Spin conditions in density-matrix bounds: pyridazine (C₄H₄N₂) with C1–H1 and C2–H2 at 1.6 Å, (8e, 8o)

The model geometry is planar C2v, with these bond lengths in Å: C1–C2 1.38; C1–C4, C2–C3 1.39; C3–N1, C4–N2 1.32; N1–N2 1.30; C1–H1, C2–H2 1.08; C3–H3, C4–H4 1.08. Angles: C4–C1–C2 117°, H1–C1–C2 122°, H4–C4–C1 122°. From there C1–H1 and C2–H2 are set to 1.6 Å, the pieces moving rigidly. H is the Coulomb Hamiltonian of 8 electrons in the 8 natural orbitals of a CASSCF/6-31G solution, averaged equally over ³B₂ and ¹A₁, with 17 inner orbitals (8 a₁, 1 a₂, 1 b₁, 7 b₂) kept full. This finite model is defined by its integrals in double precision, and its lower bounds say nothing about the continuum.

Orbitals (C2v labels; main atomic weights):
1 (a₁): σ(C1–C2); C1/C2 2p 68%, C1/C2 2s 30%
2 (b₁): π(C1–C2); C1/C2 2p 85%, C3/C4 2p 8%
3 (a₁): σ(C1–H1, C2–H2); C1/C2 2p 50%, H1/H2 1s 39%
4 (b₂): σ(C1–H1, C2–H2); H1/H2 1s 54%, C1/C2 2p 34%
5 (a₁): σ*(C1–H1, C2–H2); H1/H2 1s 60%, C1/C2 2p 27%
6 (b₂): σ*(C1–H1, C2–H2); H1/H2 1s 45%, C1/C2 2p 35%
7 (a₂): π*(C1–C2); C1/C2 2p 87%, N 2p 10%
8 (b₂): σ*(C1–C2); C1/C2 2p 63%, C1/C2 2s 34%

The determinant Φ with occupations |22211000⟩ and unpaired spins up lies at −262.1040 hartree. E is H's lowest triplet eigenvalue, in millihartree (mEh) from there, and −E will be called the correlation energy. How much does each way of imposing the spin tighten the lower bound, and can the bounds order the triplet and the singlet of this H?

Energy bounds are rounded outwards (lower ones down, upper ones up), unless marked ≈. The gaps and percentages that follow come from the printed numbers.

⟨H⟩ is linear in the one- and two-electron density matrices (the moments), so its minimum under conditions that every state obeys is a lower bound, here certified in interval arithmetic. The minimizing moments are called the optimum. With annihilators a, occupations n = a†a and their total N, ⟨B†B⟩ ≥ 0 for any linear combination B of monomials aa (D), a†a† (Q) or a†a (G). For aaa (T1) or a†aa (T2), the three-electron terms cancel in ⟨B†B + BB†⟩ ≥ 0. T2′ is ⟨B†B + CC†⟩ ≥ 0, where C is of type a†aa and B adds single annihilators to it.

Full CI (596 ³B₂ functions) gives a state Ψ with the leading weights |22211000⟩ 0.687, |22120100⟩ 0.187, |21220010⟩ 0.037, |22102100⟩ 0.021, |22011200⟩ 0.012, |20211020⟩ 0.011 and occupations 1.978, 1.902, 1.739, 1.213, 0.788, 0.261, 0.097, 0.021. Another triplet lies only about 28 mEh higher, so an optimum may resemble a mixture of states more than Ψ. Ψ proves E ≤ −177.006 and is numerically exact, so a lower bound's gap to that is its own slack. The lowest singlet (¹A₁, led by |22220000⟩ 0.878, |22111100⟩ 0.038) is at most −360.896, the lowest quintet (⁵A₁, led by |22111100⟩ 0.613, |21211010⟩ 0.251) is at most 48.4 and the lowest septet (⁷B₂, led by |21111110⟩ 0.982, |11211110⟩ 0.0075) is at most 279.5.

With only ⟨X(N − 8)⟩ = 0, for X = 1 or a†a, every spin is admitted, so the singlet caps the bound at −360.896. ⟨X(S_z − 1)⟩ = 0 admits every S ≥ 1. ⟨S²⟩ = 2 on spin-averaged moments admits mixtures, such as 5/6 singlet and 1/6 septet (5/6×0 + 1/6×12 = 2). Those trial states give 5/6×(−360.896) + 1/6×279.5 ≈ −254.2, which is below E and caps that bound. One can also fix ⟨S²⟩ together with any S_z of the triplet. In the top component, S_z = 1, which is Ψ's and has 5 ↑ and 3 ↓ electrons, ⟨S₋S₊⟩ = 2 − 1×2 = 0, so ⟨XS₊⟩ = 0 as well.

Lower bounds on E, with gaps over the correlation energy (– was not run):
imposed | moments | DQG | DQG+T1 | DQG+T1+T2′ | seconds | ⟨S²⟩ at DQG
no spin | 334 | −373.2 (111%) | −365.0 (106%) | −361.5 (104%) | 0.3/0.6/3.1 | 0.01
S², averaged | 334 | −294.5 (66%) | −262.3 (48%) | −258.4 (46%) | 0.3/0.6/2.8 | 2.00
S_z = 1 alone | 840 | −191.28 (8.1%) | −182.35 (3.0%) | – | 1.0/2.1 | 2.01
S², S_z = 0 | 840 | −294.5 (66%) | −262.2 (48%) | – | 1/1.8 | 2.00
S², S_z = 1, S₊ | 840 | −191.10 (8.0%) | −182.14 (2.9%) | −177.991 (0.56%) | 0.9/2.1/14 | 2.00

The top component closes 88% of the averaged DQG gap. In a true triplet, the projection theorem gives that component's n↑, n↓ = n/2 ± 1/2 ⟨s·S⟩ for an orbital with occupation n and spin s. At the DQG optima (uncertified):
orbital | n↑, n↓ in Ψ | top component | averaged n | averaged ⟨s·S⟩ | implied n↑, n↓
1 | 0.990, 0.988 | 0.987, 0.984 | 1.964 | 0.032 | 0.998, 0.966
2 | 0.973, 0.930 | 0.968, 0.886 | 1.778 | 0.345 | 1.062, 0.717
3 | 0.981, 0.759 | 0.979, 0.764 | 1.787 | 0.305 | 1.046, 0.741
4 | 0.973, 0.240 | 0.970, 0.270 | 1.772 | 0.321 | 1.047, 0.726
5 | 0.760, 0.027 | 0.746, 0.031 | 0.228 | 0.327 | 0.278, −0.050
6 | 0.242, 0.019 | 0.238, 0.022 | 0.217 | 0.305 | 0.261, −0.044
7 | 0.070, 0.027 | 0.099, 0.031 | 0.224 | 0.349 | 0.287, −0.063
8 | 0.011, 0.010 | 0.013, 0.012 | 0.030 | 0.016 | 0.023, 0.007
No triplet has n₂↑ = 1.062, n₃↑ = 1.046, n₄↑ = 1.047, n₅↓ = −0.050, n₆↓ = −0.044 or n₇↓ = −0.063.

Even in the top component, the DQG optimum violates T1, for example on orbitals 4 [σ(C1–H1, C2–H2)] and 5, 6 [σ*(C1–H1, C2–H2)]. For B = a₆↑a₅↑a₄↓ (braces are anticommutators), {B†, B} = n₄↓n₅↑n₆↑ + (1−n₄↓)(1−n₅↑)(1−n₆↑) = 1 − n₄↓ − n₅↑ − n₆↑ + n₄↓n₅↑ + n₄↓n₆↑ + n₅↑n₆↑ has the mean 0.002 in Ψ, but −0.007 in that optimum. Alone, this inequality gives E ≥ −191.01, closing 0.6% of the gap.

There too, the DQG optimum violates T2, for example on orbitals 2 [π(C1–C2)], 6 [σ*(C1–H1, C2–H2)] and 7 [π*(C1–C2)]. Take B₁ = a†₆↑a₇↑a₂↓ and B₂ = a†₆↑a₇↓a₂↑.
rounded mean of | Ψ | DQG
{B₁†, B₁} = n₂↓(1−n₆↑)n₇↑ + (1−n₂↓)n₆↑(1−n₇↑) = n₆↑ − n₂↓n₆↑ + n₂↓n₇↑ − n₆↑n₇↑ | 0.0116 | 0.0088
{B₂†, B₂} = n₂↑(1−n₆↑)n₇↓ + (1−n₂↑)n₆↑(1−n₇↓) | 0.0052 | 0.0010
{B₁†, B₂} = [(1−n₆↑) + n₆↑]a†₂↓a†₇↑a₇↓a₂↑ = a†₂↓a†₇↑a₇↓a₂↑ | −0.0051 | −0.0073
In the last column the cross term's size exceeds the Cauchy–Schwarz limit √(0.0088×0.0010) = 0.0030. For B = B₁ + B₂, ⟨B†B + BB†⟩ = 0.0088 + 0.0010 − 2×0.0073 = −0.0048, against 0.0066 in Ψ. Alone, this 2×2 block gives E ≥ −191.04, closing 0.4% of the gap.

With averaged moments, the DQG optimum violates T1, for example on orbitals 4 [σ(C1–H1, C2–H2)] and 5, 6 [σ*(C1–H1, C2–H2)]. Take B₁ = a₅↓a₅↑a₄↑ and B₂ = a₆↓a₆↑a₄↑.
rounded mean of | averaged Ψ | DQG
{B₁†, B₁} = n₄↑n₅↑n₅↓ + (1−n₄↑)(1−n₅↑)(1−n₅↓) = 1 − n₄↑ − n₅↑ − n₅↓ + n₄↑n₅↑ + n₄↑n₅↓ + n₅↑n₅↓ | 0.004 | 0.003
{B₂†, B₂} = n₄↑n₆↑n₆↓ + (1−n₄↑)(1−n₆↑)(1−n₆↓) | 0.364 | 0.001
{B₁†, B₂} = [n₄↑ + (1−n₄↑)]a†₅↑a†₅↓a₆↓a₆↑ = a†₅↑a†₅↓a₆↓a₆↑ | 0.001 | 0.028
In the last column the cross term's size exceeds the Cauchy–Schwarz limit √(0.003×0.001) = 0.002. For B = B₁ − B₂, ⟨B†B + BB†⟩ = 0.003 + 0.001 − 2×0.028 = −0.052, against 0.366 in the averaged Ψ.

The singlet is bounded with averaged moments and ⟨S²⟩ = 0. With the top component's bounds and the two trial energies, that encloses its height above the triplet.
conditions | singlet ≥ | at least | at most
DQG | −372.92 | −372.92 − (−177.006) = −195.914 | −360.896 − (−191.10) = −169.796
DQG+T1 | −364.61 | −364.61 − (−177.006) = −187.604 | −360.896 − (−182.14) = −178.756
DQG+T1+T2′ | −361.416 | −361.416 − (−177.006) = −184.410 | −360.896 − (−177.991) = −182.905
DQG proves that the singlet is the lower of the two in these orbitals, and the last rung pins the splitting to a width of 1.505, or 0.82% of the trial energies' difference.